Positive kernels for the spin-½ chain with Ising couplings (1/r)(3/4)^(r − 1), short-range XX bonds and short-range Ising bonds

Each site n ∈ ℤ has a spin Sₙ of length ½ (ħ = 1), and

H = Σₙ Σᵣ J(r) SᶻₙSᶻₙ₊ᵣ + Σₙ [2 (SˣₙSˣₙ₊₁ + SʸₙSʸₙ₊₁) − 0.5 SᶻₙSᶻₙ₊₁],

with J(r) = (1/r)(3/4)^(r − 1) for every r ≥ 1. Bound the ground-state energy per site, e, with no cut-off on the range.

Bounds are rounded outwards (lower ones down, upper ones up), and each term of a lower bound, such as the self-energy, is rounded down. Gaps and percentages come from the printed numbers.

For a block of ℓ adjacent spins with total spin T, let Q(ℓ) = (Tᶻ)² ≥ 0. Summed over positions, it holds each pair at distance r < ℓ with weight 2(ℓ − r), and each (Sᶻₙ)² with weight ℓ. Since J = 1, 3/8, 3/16, 27/256, 81/1280, 81/2048, … is convex, the numbers a(ℓ) = [J(ℓ − 1) − 2J(ℓ) + J(ℓ + 1)]/2 are positive: a(4) = 51/2560, a(5) ≈ 0.00923, a(6) ≈ 0.00480, a(7) ≈ 0.00269, …. Per site, the sum of a(ℓ)Q(ℓ) over ℓ ≥ 4 is ½G(0) (Sᶻₙ)² + Σᵣ G(r) SᶻₙSᶻₙ₊ᵣ, where G equals J for r ≥ 3 and continues inwards along a straight line, G(2) = 69/256, G(1) = 45/128 and G(0) = 111/256. G is called a positive kernel because this operator is nonnegative. Odd blocks have half-integer spin and Q ≥ 1/4, so it is even at least (1/4)[a(5) + a(7) + …] ≥ 0.0034.

Taking that operator out of H leaves J − G = 83/128 at r = 1 and 27/256 at r = 2, the short-range terms, and the self-energy −(111/512) (Sᶻₙ)² = −111/2048. Apart from that constant, this is the sum of the translates of

K = (19/256) (Sᶻ₁Sᶻ₂ + Sᶻ₂Sᶻ₃) + (27/256) Sᶻ₁Sᶻ₃ + Sˣ₁Sˣ₂ + Sʸ₁Sʸ₂ + Sˣ₂Sˣ₃ + Sʸ₂Sʸ₃,

and so at least K's lowest level per site. The sectors of K begin at −0.725705 for total Sᶻ = ±½ (3 states) and 65/1024 ≈ 0.063 for ±3/2 (1). So e ≥ −0.7258 − 0.0542 + 0.0034 = −0.7766.

A matrix-product state of bond dimension 24, with blocks of over 49 spins bounded piecewise by Cauchy–Schwarz, gives e ≤ −0.690. It has ⟨Q(4)⟩ = 0.35, ⟨Q(5)⟩ = 0.37, ⟨Q(6)⟩ = 0.38, ⟨Q(7)⟩ = 0.40 and ⟨Q(12)⟩ = 0.44. Its Σ a(ℓ)[⟨Q(ℓ)⟩ − min Q(ℓ)] over 4 ≤ ℓ ≤ 49 is 0.012, which is 14% of the gap from −0.690 down to −0.7766.

Using only blocks with ℓ ≥ 6 gives G(0), …, G(4) ≈ 0.1819, 0.1582, 0.1345, 0.1107, 0.0870, so J − G ≈ 0.8418, 0.2405, 0.0768, 0.0185. Sharing each remaining term unevenly among its copies on five spins gives

K = 0.1709 Sᶻ₂Sᶻ₃ + 0.1709 Sᶻ₃Sᶻ₄ + 0.2405 Sᶻ₂Sᶻ₄ + 0.0384 Sᶻ₁Sᶻ₄ + 0.0384 Sᶻ₂Sᶻ₅ + 0.0185 Sᶻ₁Sᶻ₅ + 0.4 (Sˣ₁Sˣ₂ + Sʸ₁Sʸ₂) + 0.6 (Sˣ₂Sˣ₃ + Sʸ₂Sʸ₃) + 0.6 (Sˣ₃Sˣ₄ + Sʸ₃Sʸ₄) + 0.4 (Sˣ₄Sˣ₅ + Sʸ₄Sʸ₅).

The sectors of K begin at −0.707501 for total Sᶻ = ±½, −0.489 for ±3/2 and 0.1694 for ±5/2. So e ≥ −0.7076 − 0.0228 (self-energy) + 0.0010 (odd blocks) − 0.0001 (rounding of the couplings) = −0.7295.

Below, couplings that fit in a cluster are bounded by minimizing over density matrices with equal left and right marginals. The longer ones are each set to their least value, −0.25 J(r), or absorbed in a kernel that equals J at those distances. It is the straight line, or an optimized one that may hold any squares of weighted sums of 25 adjacent spins and reweight the odd blocks. A gap is the distance to −0.690 as a fraction of |e| ≈ 0.690.

spins | ΣJ beyond the cluster | bond by bond | gap | straight line | gap | optimized | gap | its time
3 | 0.47 | −0.889 | 29% | −0.7766 | 13% | −0.776 | 12% | 0.08 s
4 | 0.29 | −0.865 | 25% | −0.7766 | 13% | −0.776 | 12% | 0.1 s
5 | 0.18 | −0.773 | 12% | −0.729 | 5.7% | −0.728 | 5.5% | 0.1 s
6 | 0.12 | −0.764 | 11% | −0.729 | 5.7% | −0.728 | 5.5% | 0.2 s
7 | 0.078 | −0.731 | 5.9% | −0.712 | 3.2% | −0.712 | 3.2% | 0.6 s
8 | 0.052 | −0.728 | 5.5% | −0.712 | 3.2% | −0.712 | 3.2% | 4 s

Altogether −0.712 ≤ e ≤ −0.690. The lower bound comes from the table's optimized entry for seven spins, by a separate certificate that is not printed. On eight spins the optimized kernel leaves a gap of 0.022, 1.7 times smaller than the 0.038 from bounding far bonds one by one. The kernels there, and the uncertified means of SᶻₙSᶻₙ₊ᵣ, are:

r | J | straight-line G | optimized G | mean with the optimized G | in the trial state
0 | – | 0.061 | 0.073 | – | –
1 | 1.0 | 0.056 | 0.069 | −0.109 | −0.105
2 | 0.38 | 0.050 | 0.065 | 0.001 | 0.0005
3 | 0.19 | 0.044 | 0.058 | −0.018 | −0.012
4 | 0.11 | 0.039 | 0.050 | 0.003 | 0.002
5 | 0.063 | 0.033 | 0.041 | −0.018 | −0.005
6 | 0.040 | 0.028 | 0.032 | 0.001 | 0.001
7 | 0.025 | 0.022 | 0.024 | −0.109 | −0.003